Low levels of a Jaffe halo, bounded by tangent power laws

In the continuum in three dimensions, H = −½∇² + V(r) (ħ = 1, unit mass), with V(r) = −2 ln(1 + 1/r). A level (n,ℓ) has n radial nodes and angular momentum ℓ. Bound (0,0), (0,1), (1,0), (0,2), (0,3), (2,0), (1,2), (2,1) and (3,0), with errors relative to each level's binding energy.

Bounds are rounded outwards (lower ones down, upper ones up). Errors and gaps come from the printed numbers.

Here V′ = 2/(r(1 + r)) is positive, and V″ = −2(1 + 2r)/(r²(1 + r)²). If V is a convex function of h(r), each tangent c + a h lies below V and bounds every level from below, by min–max. Concavity gives upper bounds. Any contact radius t is valid. The tables round the best t, and give the tangent's a and c, the level in the potential a h, and the bound that results. Errors are measured from the middle of the node count's intervals, in the last table.

For h = −1/r, rV″ + 2V′ = 2/(r(1 + r)²) is positive, so V is convex in h. Then a = 2t/(1 + t) and c = 2/(1 + t) − 2 ln(1/t + 1). The Coulomb levels give E ≥ c − 0.5a²/N², with N = n + ℓ + 1. This is best where t³V′ = 2t²/(1 + t) equals N².
level | N | t | a | c | level of a h | lower | error
(0,0) | 1 | 1 | 1.000 | −0.3863 | −0.5000 | −0.887 | 14%
(0,1) | 2 | 2.7 | 1.4595 | −0.0896 | −0.2663 | −0.356 | 5.3%
(1,0) | 2 | 2.7 | 1.4595 | −0.0896 | −0.2663 | −0.356 | 23%
(0,2) | 3 | 5.3 | 1.6825 | −0.02823 | −0.15727 | −0.1855 | 2.4%
(0,3) | 4 | 8.9 | 1.79798 | −0.01095 | −0.10102 | −0.1120 | 1.2%
(2,0) | 3 | 5.3 | 1.6825 | −0.0282 | −0.1573 | −0.186 | 23%
(1,2) | 4 | 8.9 | 1.79798 | −0.01095 | −0.10102 | −0.1120 | 4.7%
(2,1) | 4 | 8.9 | 1.798 | −0.0109 | −0.1010 | −0.112 | 10%
(3,0) | 4 | 8.9 | 1.79798 | −0.01095 | −0.10102 | −0.1120 | 20%

For h = r², rV″ − V′ = −2(2 + 3r)/(r(1 + r)²) is negative, so V is concave in h. Then a = 1/(t²(1 + t)) and c = −2 ln(1/t + 1) − 1/(1 + t). The oscillator gives E ≤ c + M√(0.5a), with M = 4n + 2ℓ + 3. This is best where t³V′ = 2t²/(1 + t) equals 0.25M².
level | M | t | a | c | level of a h | upper | error
(0,0) | 3 | 1.76 | 0.11697 | −1.2622 | 0.7255 | −0.536 | 31%
(0,1) | 5 | 3.9 | 0.013418 | −0.6606 | 0.4095 | −0.251 | 26%
(1,0) | 7 | 7 | 0.002551 | −0.3921 | 0.2500 | −0.142 | 51%
(0,2) | 7 | 7 | 0.002551 | −0.3921 | 0.2500 | −0.142 | 22%
(0,3) | 9 | 11 | 0.0006887 | −0.2574 | 0.1670 | −0.090 | 19%
(2,0) | 11 | 16.1 | 0.0002256 | −0.1790 | 0.1168 | −0.062 | 59%
(1,2) | 11 | 16.1 | 0.0002256 | −0.1790 | 0.1168 | −0.062 | 42%
(2,1) | 13 | 22 | 0.00008983 | −0.1324 | 0.0871 | −0.045 | 56%
(3,0) | 15 | 29 | 0.00003964 | −0.10114 | 0.06678 | −0.0343 | 63%

For h = ln r, rV″ + V′ = −2/(1 + r)² is negative, so V is concave in h. Then a = 2/(1 + t) and c = −2 ln(t)/(1 + t) − 2 ln(1/t + 1). By scaling, E ≤ c + a[ε − ½ ln(2a)], where ε is a node-count bound for −∇² + ln r.
level | ε | t | a | c | level of a h | upper | error
(0,0) | 1.0444 | 1.31 | 0.8658 | −1.3682 | 0.6666 | −0.701 | 9.7%
(0,1) | 1.6412 | 3.2 | 0.47619 | −1.0977 | 0.7931 | −0.304 | 10%
(1,0) | 1.8475 | 4.5 | 0.3636 | −0.9483 | 0.7297 | −0.218 | 25%
(0,2) | 2.0134 | 6 | 0.2857 | −0.8202 | 0.6552 | −0.165 | 8.9%
(0,3) | 2.2842 | 9.8 | 0.185185 | −0.61699 | 0.51497 | −0.1020 | 7.8%
(2,0) | 2.2897 | 9.9 | 0.1835 | −0.6131 | 0.5121 | −0.101 | 33%
(1,2) | 2.3875 | 11.8 | 0.15625 | −0.5483 | 0.4639 | −0.084 | 21%
(2,1) | 2.491 | 14.3 | 0.1307 | −0.4829 | 0.4133 | −0.069 | 32%
(3,0) | 2.5958 | 17.5 | 0.10811 | −0.42057 | 0.36341 | −0.0571 | 39%

A validated node count gives the true levels. They are shown with the gap between the best bounds above, the uncertified mean radius, and the local power 1 + rV″/V′ there:
level | E between | envelope gap | ⟨r⟩ | power
(0,0) | −0.7767 and −0.7766 | 24% | 1.53 | −0.60
(0,1) | −0.3381 and −0.3380 | 15% | 3.47 | −0.78
(1,0) | −0.2896 and −0.2895 | 48% | 4.74 | −0.83
(0,2) | −0.18118 and −0.18117 | 11% | 6.29 | −0.86
(0,3) | −0.11063 and −0.11062 | 9.0% | 10.1 | −0.91
(2,0) | −0.1514 and −0.1513 | 56% | 9.45 | −0.90
(1,2) | −0.10700 and −0.10699 | 26% | 12.0 | −0.92
(2,1) | −0.10153 and −0.10152 | 42% | 13.8 | −0.93
(3,0) | −0.09297 and −0.09296 | 59% | 15.7 | −0.94

Of the eight steps between these levels in order of energy, the envelopes prove (0,0) < (0,1) and (1,0) < (0,2). Convexity in −1/r itself (Baumgartner–Grosse–Martin) puts (1,0) above (0,1), (1,2) above (0,3), (2,1) above (1,2) and (3,0) above (2,1), in fact by 0.049, 0.0036, 0.0055 and 0.0086. Concavity in r² puts (1,0) below (0,2) and (2,0) below (1,2), in fact by 0.11 and 0.044.